A dilute three-dimensional Bose gas with a hard core and four repulsive steps

Spinless bosons fill space, with ħ = mass = 1 and a pair potential v(r) that is infinite for r < 0.2, 36 up to r = 0.6, 2.25 up to r = 0.7, 1 up to r = 0.9, 0.25 up to r = 1 and 0 beyond. We bound the ground-state energy per particle, e, in the thermodynamic limit, at the densities n = 0.0002, n = 2×10⁻⁸, n = 2×10⁻¹¹ and n = 5×10⁻¹⁵.

Bounds on e are rounded outwards (lower ones down, upper ones up), and the gaps between them come from the printed numbers. Each k² is rounded down.

Solve ∇²f = vf outwards, with sinh(κr)/r and cosh(κr)/r, κ = √v: κ = 6 gives f′/f = 4.433 at r = 0.6, κ = 1.5 gives f′/f = 2.510 at r = 0.7, κ = 1 gives f′/f = 1.216 at r = 0.9 and κ = 0.5 gives f′/f = 0.9083 at r = 1. Matching 1 − a/r gives the scattering length a = 0.9083/1.9083 = 0.4760. Energies marked * are in units of the dilute limit, 2πna.

Dyson's lemma. If −∇²f + vf = k²f has f > 0 and f′ ≥ 0 up to R, then integrating along rays in the other particles' Voronoi cells gives H ≥ k²X/2, where X counts the particles with a neighbour within R. The others form a packing, so their share is at most √2/(nR³) (Hales), and e ≥ k²(1 − share)/2.

From above, take such an f with f′(b) just above 0, scaled to 1 from b on. Its product over pairs has e = (n/2)∫g(v − ½∇²ln f) (Jackson–Feenberg). The bracket is nonnegative, and as f ≤ 1 the pair distribution obeys g ≤ f²/(1 − h)², with h = n∫(1 − f²). So e ≤ e₂/(1 − h)², where e₂ = (n/2)∫(f′² + vf²).

Quantity | n = 0.0002 | n = 2×10⁻⁸ | n = 2×10⁻¹¹ | n = 5×10⁻¹⁵
na³ | 0.0000216 | 2.16×10⁻⁹ | 2.16×10⁻¹² | 5.39×10⁻¹⁶
R | 24 | 530 | 5500 | 88000
k² | 0.000107 | 9.6×10⁻⁹ | 8.58×10⁻¹² | 2.09×10⁻¹⁵
packed share | 0.512 | 0.475 | 0.425 | 0.415
e* ≥ | 0.0436 | 0.0421 | 0.0412 | 0.0408
b | 8 | 200 | 2000 | 30000
h | 0.0158 | 0.000959 | 0.0000959 | 5.39×10⁻⁶
e₂* | 1.0760 | 1.00286 | 1.0003 | 1.0000
e* ≤ | 1.1109 | 1.0048 | 1.0005 | 1.0001

Cells (Lieb–Yngvason). In Neumann cells of side ℓ, keep a share η of the kinetic energy, with gap Δ = ηπ²/(2ℓ²), and turn the rest into UX, with U = (1 − η)k²/2. In the constant state |0⟩ of p particles, let q be the chance that a pair is within R, and q₀ ≤ 1 its value without walls. Then ⟨X⟩ ≥ x = p(q/q₀)(1 − (1 − q₀)^(p−1)), and counting pairs gives ⟨X²⟩/⟨X⟩ ≤ w = min(p, p(p − 1)q[2 + (p − 2)(4q₀ + (p − 3)q)]/x). Since X ≥ X|0⟩⟨0|X/⟨X⟩, the cell's energy Eₚ is at least the smaller root of E² − (Δ + Uw)E + ΔUx, and E₁ = 0. If Eₚ ≥ μp − c up to a p at which Eₚ ≥ μp, superadditivity extends that to all p, and e ≥ μ − c/(nℓ³). The tables show a few p, and their x, w and Eₚ* use unrounded inputs.

n = 0.0002: ℓ = 22, R = 9.3, k² = 0.00195 and η = 0.34 give Δ* = 5.80, U* = 1.08 and q = 0.1866. Take μ* = 0.2976.
p | 2 | 4 | 6
x | 0.3732 | 1.605 | 3.010
w | 2.000 | 4.000 | 6.000
Eₚ* | 0.3045 | 1.114 | 1.795
Eₚ* − μ*p | −0.2907 | −0.0764 | 0.0094
The worst of all p ≤ 6 is p = 1, so e* ≥ 0.2976 − 0.2976/2.1296, which certifies 0.157.

n = 2×10⁻⁸: ℓ = 620, R = 130, k² = 6.54×10⁻⁷ and η = 0.19 give Δ* = 40.8, U* = 4.43 and q = 0.03014. Take μ* = 0.7691.
p | 2 | 5 | 9 | 13
x | 0.06028 | 0.5688 | 1.898 | 3.821
w | 2.000 | 2.802 | 4.969 | 8.631
Eₚ* | 0.2203 | 2.007 | 6.042 | 10.00
Eₚ* − μ*p | −1.3179 | −1.8385 | −0.8799 | 0.0017
The worst of all p ≤ 13 is p = 5, so e* ≥ 0.7691 − 1.8385/4.76656, which certifies 0.383.

n = 2×10⁻¹¹: ℓ = 9000, R = 1100, k² = 1.07×10⁻⁹ and η = 0.13 give Δ* = 132, U* = 7.78 and q = 0.006639. Take μ* = 1.152.
p | 2 | 7 | 15 | 29 | 42
x | 0.01328 | 0.2736 | 1.327 | 4.870 | 9.846
w | 2.000 | 2.330 | 3.607 | 8.288 | 15.77
Eₚ* | 0.09252 | 1.896 | 9.028 | 30.08 | 49.29
Eₚ* − μ*p | −2.21148 | −6.168 | −8.252 | −3.328 | 0.906
The worst of all p ≤ 42 is p = 15, so e* ≥ 1.152 − 8.252/14.58, which certifies 0.586.

n = 5×10⁻¹⁵: ℓ = 200000, R = 14000, k² = 5.2×10⁻¹³ and η = 0.066 give Δ* = 544, U* = 16.2 and q = 0.001326. Take μ* = 1.525.
p | 2 | 20 | 40 | 90 | 140
x | 0.002653 | 0.4975 | 2.014 | 9.979 | 23.41
w | 2.000 | 2.542 | 4.196 | 13.48 | 30.72
Eₚ* | 0.04066 | 7.609 | 30.59 | 142.0 | 266.4
Eₚ* − μ*p | −3.00934 | −22.891 | −30.41 | 4.75 | 52.9
The worst of all p ≤ 140 is p = 40, so e* ≥ 1.525 − 30.41/40, which certifies 0.764.

Result | n = 0.0002 | n = 2×10⁻⁸ | n = 2×10⁻¹¹ | n = 5×10⁻¹⁵
e* ≥, cells reoptimized for Temple's Ux(Δ − Uw)/(Δ − Ux) | 0.133 | 0.343 | 0.574 | 0.761
best gap/upper bound | 86% | 62% | 41% | 24%